Bounding an observable with 2-RDM conditions: 8 electrons in 7 orbitals of the anion [CH-]=CN with its H4–C1–C2–N dihedral at 85°

The anion C₂H₄N⁻ (SMILES [CH-]=CN, with its heavy atoms numbered from the left), turned about its C1–C2 bond so that the dihedral H4–C1–C2–N is 85° (from 2°). Bond lengths in Å: C1–C2 1.32; C1–H4 1.15. We keep 8 electrons in 7 atom-centred combinations of RHF/6-31G orbitals, and freeze the other 16. They are 1 = sp(C1→C2), 2 = sp(C2→C1), 3 = sp(C1→H4), 4 = s(H4), 5 = sp(C1), 6 = p(C2), 7 = p(C1).

H = Σ h_pq E_pq + ½ Σ (pq|rs)(E_pq E_rs − δ_qr E_ps), where E_pq = a_p†a_q + b_p†b_q, and a and b annihilate up and down electrons. Our bounds are for this finite model, defined by these rounded integrals, with h_pq = h_qp, (pq|rs) = (qp|rs) = (rs|pq) and all others zero. Repulsion integrals under 10 were replaced by their mean field. All energies are in millihartree.
h11 = −3541, h22 = −3137, h33 = −3402, h44 = −2449, h55 = −3114, h66 = −2602, h77 = −3005, h12 = −652, h13 = −87, h14 = −124, h15 = −7, h16 = −36, h17 = −54, h23 = −22, h24 = −60, h25 = 63, h26 = −43, h27 = 7, h34 = −348, h35 = 52, h36 = −81, h37 = −51, h45 = 63, h46 = 8, h47 = −27, h56 = 101, h57 = −14, h67 = 5
(11|11) = 830, (11|22) = 552, (11|33) = 619, (11|44) = 356, (11|55) = 586, (11|66) = 407, (11|77) = 541, (22|22) = 838, (22|33) = 389, (22|44) = 271, (22|55) = 387, (22|66) = 619, (22|77) = 402, (33|33) = 793, (33|44) = 468, (33|55) = 570, (33|66) = 309, (33|77) = 516, (44|44) = 779, (44|55) = 332, (44|66) = 243, (44|77) = 331, (55|55) = 622, (55|66) = 313, (55|77) = 473, (66|66) = 610, (66|77) = 326, (77|77) = 495
(12|12) = 14, (13|13) = 50, (15|15) = 65, (17|17) = 63, (23|23) = 13, (26|26) = 79, (27|27) = 16, (34|34) = 11, (35|35) = 57, (37|37) = 53, (57|57) = 35
(11|12) = 22, (11|14) = 23, (11|17) = 14, (11|25) = −10, (11|34) = −22, (11|35) = −59, (11|37) = −12, (11|45) = 19, (22|12) = 17, (22|14) = 16, (22|23) = −50, (22|24) = −13, (22|25) = −46, (22|27) = −24, (22|35) = −38, (22|37) = −13, (22|57) = −10, (33|13) = 16, (33|15) = −46, (33|23) = 37, (33|25) = 17, (33|26) = 14, (33|36) = −11, (33|37) = 18, (33|56) = 15, (44|13) = 26, (44|14) = −21, (44|15) = −39, (44|23) = 18, (44|26) = 21, (44|35) = −20, (44|37) = 13, (44|45) = −40, (44|57) = −10, (55|13) = −18, (55|14) = 20, (55|15) = 26, (55|23) = 19, (55|25) = 16, (55|34) = −15, (55|45) = 21, (55|56) = 17, (55|57) = 14, (66|13) = 10, (66|14) = 11, (66|23) = −34, (66|25) = −31, (66|26) = 16, (66|27) = −15, (66|35) = −31, (66|56) = 11, (77|14) = 12, (77|17) = 31, (77|35) = −15, (77|37) = 24, (77|57) = 10
(13|15) = −32, (13|17) = −14, (13|26) = 15, (13|35) = −23, (13|37) = −10, (13|57) = −16, (14|15) = 10, (15|26) = −21, (15|35) = 11, (15|37) = −16, (15|45) = 12, (17|27) = 12, (17|35) = −16, (17|37) = 24, (17|57) = 12, (23|35) = 12, (25|35) = 11

We want two-sided bounds on A = E31, the bond order between sp(C1→C2) and sp(C1→H4), in the lowest singlet. Which conditions matter for it? The variational 2-RDM (two-electron reduced density matrix) lower bound, or bootstrap, is a semidefinite program. Its unknowns are the one- and two-body moments (expectation values), and it minimizes ⟨H⟩ under conditions that the true state meets. The moments that it finds, the minimizer, need not be those of any state. They can be taken real, and averaged over spin rotations. We start with the sum rules ⟨N⟩ = 8, ⟨E_pq N⟩ = 8⟨E_pq⟩ and ⟨S²⟩ = 0, and with ⟨O†O⟩ ≥ 0 for every O that removes two electrons (the P condition), adds two (Q) or moves one (G). To bound A, we minimize ⟨A⟩ or ⟨−A⟩ instead, with the ceiling ⟨H⟩ ≤ −14437.31, which is just above the energy of the trial state. At each step we try further conditions, going on to larger ones, up to a limit, if none gains much. We shortlist them by their results, and from that list keep the cheapest that narrows the range at least half as much as the best. Tables also give the gain in the energy bound.

For orbital 1, say, α1 = a1†a1, β1 = b1†b1, α1′ = 1 − α1, n1 = E11, q1 = n1 − 1, S1 is its spin, and z1 and s1 project on zero and single occupation. A configuration lists the number of electrons in each orbital. We compare with a trial state, here the lowest singlet eigenvector, at −14437.315. Its main configurations, with their weights rounded down, are 1111112 22.6%, 0211112 10.1%, 1120112 8.4%, 2011112 8.0%, 1102112 6.6%, 1111202 5.0%. Numbers are computed in floating point unless they are called proved. Proved bounds are rounded outwards. Unproved energies and gains can be off by 1 in their last digit, as we round them so that they add up. Working uses the printed numbers, an expectation value given without working uses the unrounded moments, and a 0 may be a small number rounded.

The trial state has ⟨A⟩ = 0.0148. Adding λA to H, made Hermitian, would change its energy by λ⟨A⟩ − ½χλ² to second order, with χ = 0.443 per hartree. So actual states with a small extra energy g can shift ⟨A⟩ by about √(2χg). P, Q and G bound the energy by −14447.235, which is g = 9.925 below the ceiling, and that suggests a range of ±0.0938. Diagonalizing H + λA for all λ shows that actual singlet states within that g shift it by −0.0934 and +0.0941 at most.

Step 1. The range is −0.0771 to 0.1102, a width of 0.1873. We always look at the end that is further from the trial state's value. Here that is the upper end, the minimizer of ⟨−A⟩. We show a few of the moments, rounded, in units of 10⁻⁴. We mostly pick ones that differ a lot from the trial state's, or that A or a test below depends on.
moment | meaning | trial state | minimizer
S1·S3 | spin correlation of sp(C1→C2) and sp(C1→H4) | 35 | −68
S1·S4 | spin correlation of sp(C1→C2) and s(H4) | −43 | 31
S2·S3 | spin correlation of sp(C2→C1) and sp(C1→H4) | −53 | 22
S2·S4 | spin correlation of sp(C2→C1) and s(H4) | 29 | −98
E31 | an electron from sp(C1→C2) to sp(C1→H4) | 148 | 1102
E42 | an electron from sp(C2→C1) to s(H4) | −68 | −968
E53 | an electron from sp(C1→H4) to sp(C1) | 1522 | 1631
Against the trial state, the minimizer changes the terms of H that move no electrons by −9.49. Among the others, it saves most on moving an electron from sp(C1→C2) to sp(C1→H4) (−18.17).

In the first two steps we search separately for broken equations ⟨[H, E_pq]⟩ = 0, and may reserve a numbered test for one of them, even if other kinds of test promise more. To find the other numbered tests, we scan thousands of simple inequalities at the minimizer, and pick a few that it breaks, favouring short ones with a large estimated gain.

(1) An eigenstate's energy doesn't change to first order when sp(C1→C2) is rotated into s(H4), so ⟨[H, E41]⟩ = 0. We write out the commutator's largest terms, with the moments as plain numbers, and add the others last.
⟨[H, E41]⟩ = ⟨103 E43 + 625 E42 − 60 E21 − 385 E31 − 589 E41 + 22 − 21 s4 + …⟩ = 103(0.9449) + 625(−0.0968) − 60(0.9696) − 385(0.1102) − 589(0.0411) + 22 − 21(0.6097) + (−21.11) ≈ −99.9, which is impossible.

We can ask that a few orbitals have a positive reduced density matrix, with only the electron numbers and spins that the other orbitals can complete. Its higher moments are new unknowns, shared with any other condition on those orbitals. The Brillouin conditions are ⟨[H, E_pq]⟩ = 0, which holds in any eigenstate.
A condition's cost is its number of Lagrange multipliers: one for an equation or inequality, and r(r + 1)/2 for each spin block with r rows, which makes 3724 for P, Q and G.
To search for good orbitals for a type of condition, we estimate the gains of many choices for the end that we look at, solve with up to three of the most promising, and list the best for that end. Other candidates may just take the orbitals of a numbered test. In all we solve with 5 conditions, and list 3.
condition | cost | energy gain | least ⟨A⟩ | greatest ⟨A⟩ | width
(1) alone | 1 | 0.000 | −0.0209 | 0.0552 | 0.0761
Brillouin conditions | 21 | 0.000 | −0.0085 | 0.0426 | 0.0511
density matrix of {1,2,7} | 105 | 0.066 | −0.0769 | 0.1100 | 0.1869
The Brillouin conditions close 0% of the energy gap, but 73% of the range. We keep (1) alone.

Step 2. We look at the upper end, the minimizer of ⟨−A⟩.
moment | meaning | trial state | minimizer
q5 | excess electrons in sp(C1) | 498 | 945
q6 | excess electrons in p(C2) | −373 | −750
E31 | an electron from sp(C1→C2) to sp(C1→H4) | 148 | 552
E53 | an electron from sp(C1→H4) to sp(C1) | 1522 | 1888
E32n3 | an electron from sp(C2→C1) to sp(C1→H4), times electrons in sp(C1→H4) | −205 | −25

(2) An eigenstate's energy doesn't change to first order when sp(C1→H4) is rotated into sp(C2→C1), so ⟨[H, E23]⟩ = 0.
⟨[H, E23]⟩ = ⟨77 E21 − 73 E43 + 43.5 − 625 E31 − 50 s2 − 37 s3 + 360 E32 + …⟩ = 77(0.9677) − 73(0.9348) + 43.5 − 625(0.0552) − 50(0.5603) − 37(0.599) + 360(−0.048) + 22.03 ≈ −30.16, which is impossible.

Erdahl's T1 condition is ⟨O†O + OO†⟩ ≥ 0 for any sum O of products of three annihilators. The three-body terms cancel. T2 is like T1, but for products of a creator followed by two annihilators. Braces limit O to some orbitals. Three sets in braces give the orbitals for each of O's three factors. Doublet or quartet limits O to that spin.
We solve with 13 conditions, and list 6.
condition | cost | energy gain | least ⟨A⟩ | greatest ⟨A⟩ | width
(2) alone | 1 | 0.000 | −0.0112 | 0.0462 | 0.0574
Brillouin conditions | 21 | 0.000 | −0.0085 | 0.0426 | 0.0511
T2 on {1,2} | 39 | 0.000 | −0.0209 | 0.0552 | 0.0761
quartet T1 on {1,2,3,4,5,6} | 210 | 0.935 | −0.0198 | 0.0527 | 0.0725
T1 on {1,3}{2,4}{1,2,4,5} | 289 | 0.454 | −0.0206 | 0.0538 | 0.0744
T2 on {3,4}†{2,4}{1,3,4} | 308 | 0.077 | −0.0209 | 0.0550 | 0.0759
We keep (2) alone.

Step 3. We look at the upper end, the minimizer of ⟨−A⟩.
moment | meaning | trial state | minimizer
q5 | excess electrons in sp(C1) | 498 | 1075
q6 | excess electrons in p(C2) | −373 | −912
E31 | an electron from sp(C1→C2) to sp(C1→H4) | 148 | 462
E53 | an electron from sp(C1→H4) to sp(C1) | 1522 | 1975
E43q1 | an electron from sp(C1→H4) to s(H4), times excess electrons in sp(C1→C2) | −561 | −843

(3) This tests the amplitude for moving two electrons from sp(C1→C2) and sp(C1→H4) to s(H4) and sp(C1) with the T1 operators u = a1a2a3, v = a1a2a4 and w = a2a4a5, writing (u,v) for ⟨u†v + vu†⟩.
(u,u) = ⟨α1α2α3 + α1′α2′α3′⟩ = ⟨1 − α1 − α2 − α3 + α1α2 + α1α3 + α2α3⟩ = 28
(v,v) = ⟨α1α2α4 + α1′α2′α4′⟩ = ⟨1 − α1 − α2 − α4 + α1α2 + α1α4 + α2α4⟩ = 37
(w,w) = ⟨α2α4α5 + α2′α4′α5′⟩ = ⟨1 − α2 − α4 − α5 + α2α4 + α2α5 + α4α5⟩ = 2474
(u,v) = ⟨−a4†a3 + a4†a3α1 + a4†a3α2⟩ = −11
(u,w) = ⟨−a4†a5†a3a1⟩ = 220
(v,w) = ⟨−a5†a1 + a5†a1α2 + a5†a1α4⟩ = 138
For O = 8u + 5v − w, (O,O) = 64(28) + 25(37) + 2474 + 80(−11) − 16(220) − 10(138) = −589, which is impossible. The trial state gives 1744.

A triangle inequality says that the probabilities of an occupation pattern on three spin orbitals and of its opposite have a nonnegative sum.
We solve with 32 conditions, and list 10. From a long list like this one we also drop some at random, but never the best of all for that end.
condition | cost | energy gain | least ⟨A⟩ | greatest ⟨A⟩ | width
(3) with any coefficients | 6 | 0.001 | −0.0112 | 0.0461 | 0.0573
Brillouin conditions | 21 | 0.000 | −0.0085 | 0.0426 | 0.0511
T1 on {2}{1,5}{3,4} | 46 | 0.012 | −0.0112 | 0.0460 | 0.0572
doublet T1 on {2,4}{1,3,4}{2,3,4,5} | 378 | 0.576 | −0.0108 | 0.0450 | 0.0558
T2 on {3,4,5,6}†{2}{1,3,5} | 378 | 0.171 | −0.0110 | 0.0460 | 0.0570
all triangle inequalities | 728 | 0.000 | −0.0112 | 0.0462 | 0.0574
density matrix of {1,2,3,4} | 902 | 1.619 | −0.0094 | 0.0427 | 0.0521
T1 on {2,4}{1,2,3,6}{3,4,5,6} | 1126 | 1.417 | −0.0094 | 0.0433 | 0.0527
T2 on {1,2,4,6}†{3,4,6}{3,4,5,6} | 2130 | 1.033 | −0.0103 | 0.0451 | 0.0554
T1 on {1,2,3,4,5,6} | 2695 | 3.511 | −0.0062 | 0.0389 | 0.0451
The Brillouin conditions close 0% of the energy gap, and 11% of the range. We keep the Brillouin conditions.

Step 4. We look at the upper end, the minimizer of ⟨−A⟩.
moment | meaning | trial state | minimizer
S1·S3 | spin correlation of sp(C1→C2) and sp(C1→H4) | 35 | −125
S1·S4 | spin correlation of sp(C1→C2) and s(H4) | −43 | 99
S2·S4 | spin correlation of sp(C2→C1) and s(H4) | 29 | −154
E31 | an electron from sp(C1→C2) to sp(C1→H4) | 148 | 426
E53 | an electron from sp(C1→H4) to sp(C1) | 1522 | 1723

We solve with 22 conditions, and list 10.
condition | cost | energy gain | least ⟨A⟩ | greatest ⟨A⟩ | width
T1 on {2,4}{3,4}{1,4,5} | 199 | 0.224 | −0.0084 | 0.0420 | 0.0504
density matrices of {3,4,5}, {3,6,7}, {4,6,7} and {5,6,7} | 420 | 0.149 | −0.0084 | 0.0425 | 0.0509
T2 on {4,6,7} | 423 | 0.017 | −0.0085 | 0.0426 | 0.0511
doublet T1 on {1,3,5}{2,4,5}{1,3,4,5} | 561 | 0.713 | −0.0078 | 0.0416 | 0.0494
all triangle inequalities | 728 | 0.000 | −0.0085 | 0.0426 | 0.0511
T1 on {1,2,3,4,5} | 875 | 1.052 | −0.0074 | 0.0405 | 0.0479
quartet T2 on {2,3,4,5,6}†{1,3,4,6}{2,3,4,6} | 1275 | 1.797 | −0.0059 | 0.0398 | 0.0457
T1 on {1,3,4,5}{2,4,5,6}{1,2,3,5,6} | 2421 | 3.414 | −0.0040 | 0.0362 | 0.0402
T1 on {1,2,3,4,5,6} | 2695 | 3.607 | −0.0036 | 0.0359 | 0.0395
quartet T2 on {1,2,3,4,5,6} | 4095 | 5.032 | −0.0007 | 0.0331 | 0.0338
We keep T1 on {1,3,4,5}{2,4,5,6}{1,2,3,5,6}.

Step 5. We look at the upper end, the minimizer of ⟨−A⟩.
moment | meaning | trial state | minimizer
z7 | p(C1) empty | 14 | 63
S1·S3 | spin correlation of sp(C1→C2) and sp(C1→H4) | 35 | −103
S2·S4 | spin correlation of sp(C2→C1) and s(H4) | 29 | −131
S6·S7 | spin correlation of p(C2) and p(C1) | 1 | −39
E31 | an electron from sp(C1→C2) to sp(C1→H4) | 148 | 362

(4) This tests the amplitude for moving an electron from s(H4) to p(C2) with the T2 operators u = b7†a6a7 and v = b7†a4a7.
(u,u) = ⟨α6α7β7′ + α6′α7′β7⟩ = ⟨α7′ − α6α7′ + α6β7′ − α7′β7′⟩ = 92 − 70 + 44 − 63 = 3
(v,v) = ⟨α4α7β7′ + α4′α7′β7⟩ = ⟨α7′ − α4α7′ + α4β7′ − α7′β7′⟩ = 92 − 63 + 54 − 63 = 20
(u,v) = ⟨−a6†a4α7′ + a6†a4β7′⟩ = −(−9) + 8 = 17
For O = 2u − v, (O,O) = 4(3) + 20 − 4(17) = −36, which is impossible. The trial state gives 31.

T2′ extends T2 by letting each of its two squares add its own single annihilators, on any of the same orbitals, to O.
We solve with 27 conditions, and list 10.
condition | cost | energy gain | least ⟨A⟩ | greatest ⟨A⟩ | width
(4) alone | 1 | 0.022 | −0.0040 | 0.0361 | 0.0401
T1 on {1,2,3,6,7} | 875 | 0.343 | −0.0034 | 0.0360 | 0.0394
T1 on {2}{1,3,4,5,6,7}{1,2,3,4,5,6,7} | 1023 | 0.672 | −0.0026 | 0.0357 | 0.0383
T2′ on {1,2,3,6,7}†{7}{2,4,6} | 1023 | 0.166 | −0.0038 | 0.0358 | 0.0396
T1 on {1,3,4,5}{2,3,5,7}{1,2,3,4,7} | 2421 | 0.982 | −0.0021 | 0.0348 | 0.0369
T1 on {1,2,3,4,5,7} | 2695 | 1.058 | −0.0019 | 0.0346 | 0.0365
quartet T2 on {3,4,5,6,7}†{1,3,4,5,6,7}{2,3,4,5,6,7} | 5565 | 2.065 | −0.0004 | 0.0326 | 0.0330
all of T1 | 6958 | 3.171 | 0.0022 | 0.0300 | 0.0278
T2′ on {1,3,4,5,6} | 10455 | 0.851 | −0.0027 | 0.0348 | 0.0375
T2 on {1,2,3,4,5,6,7}†{1,2,3,4}{1,3,4,7} | 15526 | 1.149 | −0.0017 | 0.0347 | 0.0364
We keep quartet T2 on {3,4,5,6,7}†{1,3,4,5,6,7}{2,3,4,5,6,7}.

Step 6. We look at the upper end, the minimizer of ⟨−A⟩.
moment | meaning | trial state | minimizer
S1·S3 | spin correlation of sp(C1→C2) and sp(C1→H4) | 35 | −66
S2·S4 | spin correlation of sp(C2→C1) and s(H4) | 29 | −90
S4·S6 | spin correlation of s(H4) and p(C2) | 10 | −92
E31 | an electron from sp(C1→C2) to sp(C1→H4) | 148 | 326
E53 | an electron from sp(C1→H4) to sp(C1) | 1522 | 1645

The stability condition is ⟨[O†, [H, O]]⟩ ≥ 0 for every combination O of the E_pq, which keeps N and S and so can't lower the energy.
We solve with 19 conditions, and list 10.
condition | cost | energy gain | least ⟨A⟩ | greatest ⟨A⟩ | width
quartet T2 on {1,2,3,4} | 300 | 0.000 | −0.0004 | 0.0326 | 0.0330
all triangle inequalities | 728 | 0.000 | −0.0004 | 0.0326 | 0.0330
stability condition | 1225 | 0.000 | −0.0004 | 0.0326 | 0.0330
T1 on {1,2,3,4,5,7} | 2695 | 0.302 | 0.0005 | 0.0321 | 0.0316
quartet T2 on {1,2,3,4,6}†{1,3,4,5,6}{2,3,4,5,6} | 2850 | 0.264 | 0.0004 | 0.0320 | 0.0316
T2′ on {1,2,5,6} | 2928 | 0.057 | −0.0003 | 0.0325 | 0.0328
T2 on {1,2}†{1,3,4,5,6}{1,2,3,4,5,6} | 2950 | 0.068 | −0.0003 | 0.0326 | 0.0329
doublet T1 | 6328 | 1.415 | 0.0030 | 0.0293 | 0.0263
all of T1 | 6958 | 1.461 | 0.0030 | 0.0292 | 0.0262
T2′ on {1,2,4,5,6}†{1,2,3,4}{1,2,4,6} | 9403 | 0.545 | 0.0007 | 0.0314 | 0.0307
We keep doublet T1.

For comparison, we add whole conditions to P, Q and G in place of ours.
condition | cost | energy gap | width | width with the Brillouin conditions too
all of T1 | 6958 | 3.335 | 0.1088 | 0.0278
all of T2′ | 74781 | 0.198 | 0.0268 | 0.0066

For the conditions that we kept, the Lagrange multipliers write A and −A as constants plus terms with nonnegative expectation values (sum-of-squares certificates, too long to print). Rounding them and the trial state, checking in exact arithmetic and rounding the result outwards proves 0.0029 ≤ ⟨A⟩ ≤ 0.0293.